Exactly solvable pieces for the spin-1 Heisenberg model on a 4/9-depleted face-centred cubic lattice, J = (1, 1, 1)

Spins 1 sit on an infinite face-centred cubic lattice with 4/9 of its sites removed. Its 3D cell has five sites (A, B1 to B4), and B1(−1,0,0) is B1 shifted by (−1,0,0) cells. Each cell's 16 bonds form three symmetry classes:
class 1, J₁ = 1: A–B1, A–B1(−1,0,0), A–B2, A–B2(−1,0,0), A–B3, A–B3(−1,0,0), A–B4, A–B4(−1,0,0) (making one-dimensional strands)
class 2, J₂ = 1: B1–B4(0,1,0), B1–B4(−1,1,0), B2–B3(0,0,−1), B2–B3(−1,0,−1) (making chains)
class 3, J₃ = 1: B1–B2, B1–B3, B2–B4, B3–B4 (making squares)
H = Σ J Sᵢ·Sⱼ counts each bond once, with ħ = 1. Bound the ground-state energy per site, e.

Decimal bounds are rounded outwards (lower ones down, upper ones up). Gaps and percentages come from the printed numbers.

Let cₖ be the mean of ⟨S·S⟩ over class k. The classes have 8/5, 4/5 and 4/5 bonds per site, so e = (8/5)c₁ + (4/5)c₂ + (4/5)c₃. An operator inequality on a small piece, averaged over its symmetry copies, constrains c₁, c₂ and c₃ in any state. Minimizing e under such constraints gives a lower bound. A piece's sites are numbered as listed, and a sum of spins shares its letter with its quantum number.

Single bonds allow −2 ≤ c₁, c₂, c₃ ≤ 1, so e ≥ −32/5, with the optimum c = (−2, −2, −2).

Stars.
(a) On the six-arm star {B1, A, B2, B3, A(1,0,0), B4(0,1,0), B4(−1,1,0)}, K = S₂+…+S₇ and T = S₁+K give S₁·K = (1/2)T(T+1) − (1/2)K(K+1) − 1, with minimum −7 at (K, T) = (6, 5) (next −6 at (5, 4), then −5 at (4, 3)). Its bonds 1–2, 1–5 (class 1), 1–6, 1–7 (class 2) and 1–3, 1–4 (class 3) give 2c₁ + 2c₂ + 2c₃ ≥ −7, which the last optimum's −12 violates.
(b) On the eight-arm star {A, B1, B2, B3, B4, B1(−1,0,0), B2(−1,0,0), B3(−1,0,0), B4(−1,0,0)}, K = S₂+…+S₉ and T = S₁+K give S₁·K = (1/2)T(T+1) − (1/2)K(K+1) − 1, with minimum −9 at (K, T) = (8, 7) (next −8 at (7, 6), then −7 at (6, 5)). Its eight bonds of class 1 give 8c₁ ≥ −9, which the last optimum's −16 violates.
By (a) and (b), e = (2/5)(2c₁ + 2c₂ + 2c₃) + (1/10)(8c₁) ≥ −14/5 − 9/10 = −37/10, now at c = (−9/8, −11/8, −1).

Simplices.
(c) On the triangle {A, B1, B2}, T = S₁+S₂+S₃ gives S₁·S₂ + S₁·S₃ + S₂·S₃ = (1/2)T(T+1) − 3, with minimum −3 at T = 0 (next −2 at 1, then 0 at 2). Its bonds 1–2, 1–3 (class 1) and 2–3 (class 3) give 2c₁ + c₃ ≥ −3, which the last optimum's −13/4 violates.
The new optimum also rests on a piece of an earlier kind.
(d) On the four-arm star {B1, A, A(1,0,0), B4(0,1,0), B4(−1,1,0)}, K = S₂+S₃+S₄+S₅ and T = S₁+K give S₁·K = (1/2)T(T+1) − (1/2)K(K+1) − 1, with minimum −5 at (K, T) = (4, 3) (next −4 at (3, 2), then −3 at (2, 1)). Its bonds 1–2, 1–3 (class 1) and 1–4, 1–5 (class 2) give 2c₁ + 2c₂ ≥ −5, which the last optimum's −5 just meets.
By (d), (a) and (c), e = (1/5)(2c₁ + 2c₂) + (1/5)(2c₁ + 2c₂ + 2c₃) + (2/5)(2c₁ + c₃) ≥ −1 − 7/5 − 6/5 = −18/5, now at c = (−1, −3/2, −1).

Complete multipartite pieces gain nothing, as c = (−1, −3/2, −1) still satisfies all 6 inequalities kept for these pieces, which aren't listed here.

Pieces with weighted inner bonds.
(e) On the 7-site piece {B1, B4(0,1,0), B4(−1,1,0), A, A(1,0,0), B2, B3}, K = S₄+S₅, L = S₆+S₇, M = K+L, N = S₂+S₃+M and T = S₁+N give 2S₁·N + K·L = T(T+1) − N(N+1) + (1/2)M(M+1) − (1/2)L(L+1) − (1/2)K(K+1) − 2, with minimum −13 at (K, L, M, N, T) = (2, 2, 1, 3, 2) and (2, 2, 2, 4, 3) (next −12 at (2, 2, 0, 2, 1) and (2, 2, 3, 5, 4)). Its bonds 1–4, 1–5, 4–6, 4–7, 5–6, 5–7 (class 1), 1–2, 1–3 (class 2) and 1–6, 1–7 (class 3), counted with their weights, give 8c₁ + 4c₂ + 4c₃ ≥ −13, which the last optimum's −18 violates.
By (e), e = (1/5)(8c₁ + 4c₂ + 4c₃) ≥ −13/5, now at c = (−7/8, −3/2, 0).

Trial states give upper bounds.
Point the spins in a plane, with A at 0°, B1 at 120°, B2 at 240°, B3 at 240°, B4 at 120°, and turn them by 0°, 180° and 180° per cell along the three axes. Then c₁ = cos 120°, c₂ = cos 180° and c₃ = cos 120°, so e ≤ −2.
Put B2, B3 and B4 down and A and B1 up, reversing with each step along the third axis. Then 6 of 8, 4 of 4 and 2 of 4 bonds are antiparallel, so c = (−1/2, −1, 0) and e ≤ −8/5 = −1.6.
On each antiparallel bond, with i up and j down, now apply exp(−2iθ SˣᵢSʸⱼ), and write s = sin θ, u = cos θ. These gates commute, and a partner of spin S shortens a site's mean spin by u^(2S). Summing 2S over a site's partners gives m = 12 (A), 8 (B1, B4) and 10 (B2, B3). With g = uᵐ⁻¹, a gated bond's ⟨S·S⟩ is multiplied by gᵢgⱼ + s(gᵢ + gⱼ), and any other's by u^(2S) for each partner that its ends don't share:
  c₁ = (1/4)u¹² − (1/4)u¹⁸ − (1/2)u²⁰ − (1/4)su⁷ − (1/2)su⁹ − (3/4)su¹¹
  c₂ = −(1/2)u¹⁴ − (1/2)u¹⁸ − su⁷ − su⁹
  c₃ = (1/2)u¹⁰ − (1/2)u¹⁶ − (1/2)su⁷ − (1/2)su⁹
At s = 0.13, c ≈ (−0.5900, −1.1155, −0.0985) and e ≤ −1.9152.
Or isolate the octahedron {A, A(1,0,0), B1, B4, B2, B3} and the square {B1(0,0,1), B4(0,0,1), B2(0,0,1), B3(0,0,1)}, repeated by (2,0,0), (1,0,1) and (0,1,0). Rotation-averaged ground states make all other bonds vanish. On {A, A(1,0,0), B1, B4, B2, B3}, K = S₁+S₂, L = S₃+S₄, M = S₅+S₆ and T = K+L+M give K·L + K·M + L·M = (1/2)T(T+1) − (1/2)M(M+1) − (1/2)L(L+1) − (1/2)K(K+1), with minimum −9 at (K, L, M, T) = (2, 2, 2, 0). On {B1(0,0,1), B4(0,0,1), B2(0,0,1), B3(0,0,1)}, K = S₁+S₂, L = S₃+S₄ and T = K+L give K·L = (1/2)T(T+1) − (1/2)L(L+1) − (1/2)K(K+1), with minimum −6 at (K, L, T) = (2, 2, 0). So e ≤ (−9 − 6)/10 = −3/2 = −1.5.

Each row keeps the pieces above it, except in the last column. Gaps run from the exact fractions above to the −2 of the coplanar state, relative to its magnitude.
pieces added | inequalities kept for these pieces (the strongest for each left side) | e ≥ | gap | e ≥ from these and single bonds
single bonds | 6 | −6.4000 | 220% | −6.4000
stars | 16 | −3.7000 | 85% | −3.7000
simplices | 1 | −3.6000 | 80% | −4.0000
complete multipartite pieces | 6 | −3.6000 | 80% | −4.4000
pieces with weighted inner bonds | 59 | −2.6000 | 30% | −2.6000
The last column also rests on:
  2c₁ + 2c₂ ≥ −6, from equal weights on the square {A, B1(0,−1,0), B4, B4(−1,0,0)} (opposite corners first)
  4c₁ + 4c₃ ≥ −10, from equal weights on the complete bipartite graph of 2 + 4 sites {B1, B4, A, B2, B3, A(1,0,0)}
  for simplices, e = (4/5)c₂ + (4/5)(2c₁ + c₃) ≥ −8/5 − 12/5 = −4
  for complete multipartite pieces, e = (2/5)(2c₁ + 2c₂) + (1/5)(4c₁ + 4c₃) ≥ −12/5 − 2 = −22/5
Of the inequalities kept in all rows together, 75 aren't printed above, as no bound in the table needs them.

So −2.6000 ≤ e ≤ −2.0000. With e ≤ −2, single bonds and the lettered inequalities force −1.125 ≤ c₁ ≤ 0.750; c₂ ≤ 0.500.

Varying J₂ alone also uses:
  2c₂ ≥ −3, from equal weights on the two-arm star {B1, B4(0,1,0), B4(−1,1,0)}
  10c₁ + 6c₂ + 6c₃ ≥ −18, from weights 3 (1–2, 1–3, 1–4, 1–5, 1–6, 1–7) and 1 (4–6, 4–7, 5–6, 5–7) on the 7-site piece {B1, B4(0,1,0), B4(−1,1,0), A, A(1,0,0), B2, B3}
  16c₁ + 8c₃ ≥ −16, from weights 2 (1–2, 1–3, 1–4, 1–5, 1–6, 1–7, 1–8, 1–9) and 1 (2–4, 2–5, 3–4, 3–5, 6–8, 6–9, 7–8, 7–9) on the 9-site piece {A, B1, B4, B2, B3, B1(−1,0,0), B4(−1,0,0), B2(−1,0,0), B3(−1,0,0)}
  24c₁ + 8c₃ ≥ −21, from weights 3 (1–2, 1–3, 1–4, 1–5, 1–6, 1–7, 1–8, 1–9) and 1 (2–4, 2–5, 3–4, 3–5, 6–8, 6–9, 7–8, 7–9) on the 9-site piece {A, B1, B4, B2, B3, B1(−1,0,0), B4(−1,0,0), B2(−1,0,0), B3(−1,0,0)}
The bound is then a broken line:
J₂ | optimal c | e ≥
0 to 3/4 | (−5/8, −29/24, −3/4) | −8/5 − (29/30)J₂
3/4 to 1 | (−3/4, −11/8, −3/8) | −3/2 − (11/10)J₂
1 to 2 | (−7/8, −3/2, 0) | −7/5 − (6/5)J₂